Heat-bath dynamics of a binary source with two bits of memory

A doubly infinite stationary sequence of bits continues with a 1 after 00, 01, 10 and 11 with probabilities 1/4, 1/3, 1/2 and 3/4. At rate 1 each site is redrawn given all the others. Bound the generator's gap Δ in equilibrium.

All bounds are rounded outwards (lower ones down, upper ones up), and net rates are rounded down. The percentage width comes from the printed bounds, as does the percentage after “at least”, which is rounded down.

Minus the generator is H = Σhᵢ, with projectors hᵢ = 1 − (conditional average over site i). In each context, with a dot for that site, the odds of 0:1 are
81:16 in 00·00
27:16 in 00·01 10·00
6:1 in 00·10 01·00
1:1 in 00·11 11·00
2:1 in 01·01 10·10
32:9 in 01·10
16:27 in 01·11 11·10
9:16 in 10·01
1:3 in 10·11 11·01
8:81 in 11·11

Path coupling gives Δ ≥ κ if a one-site difference between two copies always heals faster, by κ, than it spreads. It spreads to a neighbour at the difference of that neighbour's two flip rates. The worst contexts, one for each net rate:
context | healing rate | spreading rates at offsets −2,−1,1,2 | net
1001·1101 | 1 | 5/12, 11/86, 38/129, 5/12 | −11/43
0111·1101 | 1 | 720/1763, 57/356, 38/129, 5/12 | −0.280
0011·1100 | 1 | 5/14, 38/129, 38/129, 5/14 | −274/903
0011·1101 | 1 | 5/14, 38/129, 38/129, 5/12 | −0.363
1011·1101 | 1 | 5/12, 38/129, 38/129, 5/12 | −109/258
So it fails.

On 2 free sites (in parentheses) between fixed ones, the slowest blocks of H are
00(00,01,10,11)11 (and 1 more with this spectrum): [[75,−43,−32,0], [−43,86,0,−43], [−54,0,108,−54], [0,−43,−32,75]]/86, eigenvalues 0, 75/86, 97/86, 2
01(00,01,10,11)10: [[86,−43,−43,0], [−86,167,0,−81], [−86,0,167,−81], [0,−48,−48,96]]/129, eigenvalues 0, 91/129, 167/129, 2
01(00,01,10,11)11 (and 1 more with this spectrum): [[13/12,−3/4,−1/3,0], [−1/4,151/172,0,−27/43], [−2/3,0,421/267,−81/89], [0,−16/43,−8/89,1768/3827]], characteristic polynomial x(x − 2)(7654x² − 15308x + 7293), eigenvalues 0, 0.783, 1.22, 2
10(00,01,10,11)11 (and 1 more with this spectrum): [[4902,−2150,−2752,0], [−2150,5375,0,−3225], [−1548,0,4248,−2700], [0,−1075,−1600,2675]]/4300, characteristic polynomial x(x − 2)(8600x² − 17200x + 8479), eigenvalues 0, 0.881, 1.12, 2
11(00,01,10,11)11: [[534,−267,−267,0], [−89,413,0,−324], [−89,0,413,−324], [0,−32,−32,64]]/356, eigenvalues 0, 299/356, 413/356, 2

On 3 free sites, the slowest blocks of H are
00(000,001,010,011,100,101,110,111)10 (and 1 more with this spectrum): eigenvalues 0, 0.652, 1.01, 1.30, 1.60, …
00(000,001,010,011,100,101,110,111)11 (and 1 more with this spectrum): eigenvalues 0, 0.646, 1.06, 1.27, 1.67, …
01(000,001,010,011,100,101,110,111)01 (and 1 more with this spectrum): eigenvalues 0, 0.607, 0.999, 1.34, 1.61, …
01(000,001,010,011,100,101,110,111)10: eigenvalues 0, 0.552, 1.07, 1.34, 1.62, …
01(000,001,010,011,100,101,110,111)11 (and 1 more with this spectrum): eigenvalues 0, 0.572, 1.11, 1.30, 1.66, …
10(000,001,010,011,100,101,110,111)01: eigenvalues 0, 0.692, 1.00, 1.29, 1.61, …
10(000,001,010,011,100,101,110,111)11 (and 1 more with this spectrum): eigenvalues 0, 0.617, 1.05, 1.31, 1.66, …
11(000,001,010,011,100,101,110,111)11: eigenvalues 0, 0.613, 1.11, 1.27, 1.65, …

A short certificate, checked exactly, is M = 0.5{h₁,h₂} + 0.5{h₂,h₃} + {h₁,h₃} + ΣᵢΣ_P aᵢ(P) Pᵢ ≥ 0, where h = ΣP, with one projector P for each context:
context | a₁, a₂, a₃ | 1 − Σa
00·00 | 0.4, 0.05, 0.41 | 0.14
00·01, 11·10 | 0.4, 0.1, 0.36 | 0.14
00·10 | 0.1, 0.2, 0.56 | 0.14
00·11 | 0.2, 0.15, 0.51 | 0.14
01·00 | 0.55, 0.25, 0.06 | 0.14
01·01 | 0.4, 0.2, 0.26 | 0.14
01·10 | 0.45, −0.1, 0.51 | 0.14
01·11 | 0.35, 0.1, 0.41 | 0.14
10·00 | 0.3, 0.1, 0.46 | 0.14
10·01 | 0.4, 0.18, 0.28 | 0.14
10·10 | 0.25, 0.2, 0.41 | 0.14
10·11 | 0.45, 0.2, 0.21 | 0.14
11·00 | 0.52, 0.15, 0.19 | 0.14
11·01 | 0.2, 0.19, 0.47 | 0.14
11·11 | 0.35, 0.2, 0.31 | 0.14
The anticommutators have total weight 1 at each distance up to 2, as in H², and farther terms commute and have products ≥ 0. So the translates of M add up to at most H² − 0.14H, and Δ ≥ 0.14.

The transfer matrix on 00, 01, 10, 11 is [[9,3,0,0], [0,0,8,4], [6,6,0,0], [0,0,3,9]]/12. From (x − 1)(48x³ − 24x² − 13x + 5) = 0 its top eigenvalue is 1, with left vector (6, 3, 3, 4) and right (1, 1, 1, 1). So P(000) = 9/32, P(001) = 3/32, P(010) = 1/8, P(011) = 1/16, P(100) = 3/32, P(101) = 3/32, P(110) = 1/16, P(111) = 3/16.

Upper bounds. A test function Σₓe^(ikx)uₓ gives Δ ≤ f/S, its Dirichlet form over its variance, per site. Below, [w] is 1 where the string w occurs and 0 elsewhere. For u = [0] at k = 0, f sums probability × rate × |change|² over one direction of each move that contributes: 00(1→0)00 1/32 × 81/97 × 1; 00(1→0)01 1/32 × 27/43 × 1; 00(1→0)10 1/128 × 6/7 × 1; 00(1→0)11 3/128 × 1/2 × 1; 10(1→0)00 1/32 × 27/43 × 1; 10(1→0)01 1/32 × 9/25 × 1; 10(1→0)10 1/128 × 2/3 × 1; 10(1→0)11 3/128 × 1/4 × 1; 01(1→0)00 1/128 × 6/7 × 1; 01(1→0)01 1/128 × 2/3 × 1; 01(1→0)10 3/256 × 32/41 × 1; 01(1→0)11 9/256 × 16/43 × 1; 11(1→0)00 3/128 × 1/2 × 1; 11(1→0)01 3/128 × 1/4 × 1; 11(1→0)10 9/256 × 16/43 × 1; 11(1→0)11 27/256 × 8/89 × 1. S is the Fourier sum of the covariances at all distances. The best few distinct bounds from each length of string, with k the best multiple of π/2 or π/3 for each u:
u | mean | covariance at distance 0, 1, … | k | S | f | Δ ≤
[0] | 9/16 | 63/256, 15/256, 23/256 | 0 | 1653/2048 | 0.180 | 0.224
[00] | 3/8 | 15/64, 9/64, 9/128 | 0 | 477/512 | 0.3653 | 0.393
[11] | 1/4 | 3/16, 1/8, 5/64 | 0 | 117/128 | 0.238 | 0.261
[000] | 9/32 | 207/1024, 135/1024, 81/1024 | 0 | 7029/8192 | 0.440 | 0.513
[111] | 3/16 | 39/256, 27/256, 9/128 | 0 | 1581/2048 | 0.234 | 0.304
[1111] | 9/64 | 495/4096, 351/4096, 243/4096, 81/2048 | 0 | 0.641 | 0.231 | 0.361
Optimizing u on 3, 4, 5, 7, 9 sites (4, 8, 16, 64, 256 parameters, 0.6 s) gives Δ ≤ 0.210, 0.209, 0.208, 0.208, 0.208 at k = 0.

Lower bounds. Let εₘ be the least nonzero level of m consecutive terms with the worst fixed boundary. Terms more than 2 apart commute, so their products are ≥ 0, and ‖h‖ ≤ 1. Squaring the block and adding its translates, as Knabe did, then gives Δ ≥ (mεₘ − 2²)/(m − 2), which no length below makes positive. More flexibly, a semidefinite program makes Σᵢⱼhᵢhⱼ/(m − |i − j|) − γΣhᵢ/m + Y⊗1 − 1⊗Y ≥ 0 on the block, where Y acts on the excited states of m − 1 terms, within each class of strings that they connect. Over all translates Y cancels and only distant products are missing, so H² ≥ γH and Δ ≥ γ.
m | largest matrix | εₘ ≥ | that boundary | unknowns in Y | γ | seconds
3 | 8 | 0.5516 | 01…10 | 96 | 0.161 | 0.08
4 | 16 | 0.4481 | 01…10 | 448 | 0.180 | 0.2
5 | 32 | 0.3898 | 01…10 | 1920 | 0.190 | 2
6 | 64 | 0.3463 | 01…10 | 7936 | 0.197 | 79
7 | 128 | 0.3169 | 01…11 | – | not run | 0.1
8 | 256 | 0.2948 | 01…11 | – | not run | 0.6

What mattered at m = 5. Each version of that inequality is limited by a worst block state (uncertified), whose products at distance 0, 1, … add up to about the best γ, in units of its energy. With Y = 0 it has 19, 13, 36, 13, 19% of its energy on successive terms, whereas Y forces equal shares.
version | % of its energy in the leading contexts | products by distance | γ
Y = 0 | 01·10: 20, 01·11: 17, 11·10: 17, 11·11: 7, the rest: 39 | 1.0000, −0.2179, −0.7242, 0.0014, 0.0005 | 0.0597
no products beyond distance 2 | 11·11: 16.1, 01·11: 14.4, 11·10: 14.4, 00·11: 7.2, the rest: 47.9 | 1.000, −0.232, −0.589 | 0.178
full | 01·11: 14.4, 11·10: 14.4, 11·11: 12.2, 00·11: 8.1, the rest: 50.9 | 1.000, −0.226, −0.589, 0.004, 0.002 | 0.190

So 0.197 ≤ Δ ≤ 0.208, a width of 5.3% of the upper bound. The level ε₈ exceeds Δ by at least 41%.